Delsarte–Yudin bounds for 32 particles on a circle with the flat-topped repulsion exp(−r⁸)

N = 32 classical particles lie on the unit circle in ℝ², and r is the chord between two. The energy E sums exp(−r⁸) over all 496 pairs, and E₀ is its minimum. Particles may coincide.

Bounds are rounded outwards (lower ones down, upper ones up). Gaps and the slack on the trial come from the printed bounds.

Write exp(−r⁸) as f(t), with t = x·y = 1 − r²/2. For a pair at the angle θ put P_k(t) = cos kθ. By the addition theorem, each structure factor S_k = 1 + (1/16) Σ_pairs P_k(t) is a sum of squares. For h = Σ c_k P_k,
E = 512 c₀ − 16 h(1) + Σ_pairs (f − h) + 16 Σ_(k≥1) c_k S_k,
so E₀ ≥ 512 c₀ − 16 h(1) if h ≤ f and c₁, c₂, … ≥ 0. Numerically f = 0.313 + 0.524 P₁ + 0.279 P₂ + 0.0345 P₃ − 0.0947 P₄ − 0.0909 P₅ − 0.0215 P₆ + … The negative P₄ term rules out h = f.

Linear programs find h, and interval arithmetic proves h ≤ f. The dual optimum (uncertified) gives a particle w partners at each contact point t, and its first negative S_k shows the least degree worth trying next. Up to degree 1 nothing beats h = 0 noticeably.
degree | t (w) with w ≥ 0.01 | f(t) | lower bound | next S_k ≤ −0.002 (k ≤ 32) | seconds
2 | −1 (10.1), 0.348 (18.2), 1 (2.7) | <10⁻¹², 0.055, 1 | 59.8 | S₃ = −22 | 0.04
3 | −0.808 (12.8), 0.311 (12.8), 1 (5.4) | <10⁻¹², 0.027, 1 | 91.734 | S₄ = −0.13 | 0.05
4 | −0.809 (12.8), 0.309 (12.8), 1 (5.4) | <10⁻¹², 0.026, 1 | 91.736 | – | 0.05

The best of 300 descents puts the particles on 5 sites, to within r = 0.02: 2 sites holding 7 and 3 sites holding 6. Pairs of sites lie at t = −0.817 (×2), −0.806 (×2), −0.800 (×1), 0.298 (×1), 0.307 (×2), 0.317 (×2). Its S_k start 0.068, 0.010, 0.015, 0.15, 32, 0.019. Its verified energy gives 91.736 ≤ E₀ ≤ 92.296. Random positions average 155.33, so the correlation energy (the amount that the upper bound saves) is 63.03. Relative to the correlation energy, the gap is 52% at degree 2, 0.89% at 3 and 0.89% at 4.

A short certificate is exactly
h = 0.21036 + 0.4064 P₁ + 0.2801 P₂ + 0.1031 P₃,
with h ≤ f proved on 14 subintervals. It has h(1) = 0.99996 against f(1) = 1, so E₀ ≥ 91.704. Its slack on the trial is 0.592. From unrounded values, the S_k supply 87.3% of that, including S₁ (75.3%), S₂ (7.9%) and S₃ (4.1%). The table shares out the rest, assigning the trial's pairs to the nearest local minimum of f − h.
t | P₁, P₂, P₃ | f | h | pairs | share of slack
−0.809 | −0.809, 0.309, 0.309 | <10⁻¹² | −0.00001 | 204 | 1.0%
0.311 | 0.311, −0.807, −0.813 | 0.02717 | 0.02705 | 205 | 11.1%
1 | 1, 1, 1 | 1.00000 | 0.99996 | 87 | 0.6%

The same h gives E₀ ≥ 0.10518N² − 0.49998N for every N.
N | lower | trial's sites × occupancy | upper
30 | 79.662 | 1×7 + 3×6 + 1×5 | 80.623
31 | 85.578 | 1×7 + 4×6 | 85.985
32 | 91.704 | 2×7 + 3×6 | 92.296
33 | 98.041 | 3×7 + 2×6 | 98.633
34 | 104.588 | 4×7 + 1×6 | 104.998

Must particles come close? If all pairs have r ≥ r₀, h ≤ f is only needed there, and degree 32 gives E ≥ 92.018 for r₀ = 0.02 and E ≥ 93.48 for r₀ = 0.05. The last exceeds the upper bound, so every ground state has a pair with r < 0.05.